Three charged spinless bosons on a sphere around a monopole

Three charged spinless bosons move on a continuous sphere of radius R = 2 bohr, pierced evenly by four flux quanta (all Landau levels, no Zeeman term). In units of R and ħ²/mR², and with kinetic momenta π, H = Σ½πᵢ² + ΣV over three pairs, with V = 2/r along the chord r. E is the lowest level with L = 2.

Bounds are rounded outwards (lower ones down, upper ones up). Gaps come from the printed numbers.

Shells l = 2, 3, 4, 5, … have energies 1, 4, 8, 13, … This symmetry first occurs in the configuration (2)³, and has 1, 2, 3, 2, 4, 1, 3, … multiplets at kinetic energies 3, 6, 9, 10, 13, 15, 16, … So r ≤ 2 gives E ≥ 3 + 3 × 1 = 6.

In Legendre polynomials 1/r = ΣPₖ and r = 4/3 − (4/5)P₁ − (4/21)P₂ − (4/45)P₃ − (4/77)P₄ − … By exchange symmetry and angular momentum J, that state and the first of some other symmetries have these numbers of pairs.
pair | J | ⟨1/r⟩ = ⟨P₀⟩ + ⟨P₁⟩ + … | ⟨r⟩ | L = 2 | L = 3 | L = 0 | L = 4
(2)², symmetric | 0 | 1 − 2/3 + 2/7 − 1/14 + 1/126 = 5/9 | 20/11 | 7/5 | 0 | 0 | 0
(2)², symmetric | 2 | 1 − 1/3 − 3/49 + 2/49 + 1/441 = 286/441 | 2600/1617 | 4/7 | 15/7 | 3 | 11/7
(2)², symmetric | 4 | 1 + 4/9 + 4/49 + 1/196 + 1/15876 ≈ 1.5312 | 0.96177 | 36/35 | 6/7 | 0 | 10/7
For L = 2, first order is 3 + 2 × (0.7778 + 0.3706 + 1.5749), so E ≤ 8.447. Bazley's V ≥ Π(ΠV⁻¹Π)⁻¹Π, with Π projecting on this configuration, puts 1/⟨r⟩ for ⟨1/r⟩, giving 3 + 2 × (0.7700 + 0.3554 + 1.0695) ≈ 7.390, but the untouched levels start at 6, so only that much is proved.

Projecting V + c on all products under a kinetic cut leaves the others above cut − 3c. For example 1/(V + 13) ≈ 0.0675 − 0.00702P₁ − 0.00560P₂ − 0.00463P₃ − … Against Rayleigh–Ritz there, relative to the Coulomb shift 4.75:
cut | multiplets | c | lower | upper | gap | time
9 | 3 | 0.4 | 7.590 | 7.897 | 6.5% | 9 ms
13 | 8 | 1.7 | 7.670 | 7.795 | 2.6% | 20 ms
21 | 24 | 4.4 | 7.704 | 7.764 | 1.3% | 70 ms
31 | 51 | 7.7 | 7.717 | 7.755 | 0.80% | 0.23 s
47 | 110 | 13 | 7.725 | 7.750 | 0.53% | 2.2 s
At the last cut c = 0 would give 7.709. Altogether 7.725 ≤ E ≤ 7.750. In the trial state's main configurations, the projected (and trial) state has weight 0.897 (0.887) in (2)³, 0.089 (0.097) in (2)²(3), 0.010 (0.011) in (2)(3)², 0.002 (0.002) in (2)²(4) and 0.001 (0.002) in (2)(3)(4), and its pairs average P₁ ≈ −0.287 (−0.289), P₂ ≈ 0.048 (0.043) and P₃ ≈ −0.031 (−0.031).

The same method encloses those other symmetries' lowest levels.
symmetry | first in | first order | lowest level | against E
L = 3 | (2)³ | 3 + 2 × (1.3897 + 1.3125) ≈ 8.404 | [7.721, 7.744] | order undecided
L = 0 | (2)³ | 3 + 2 × (1.9456) ≈ 6.891 | [6.87066, 6.87091] | 0.85409 to 0.87934 below
L = 4 | (2)³ | 3 + 2 × (1.0191 + 2.1874) ≈ 9.413 | [8.440, 8.492] | 0.690 to 0.767 above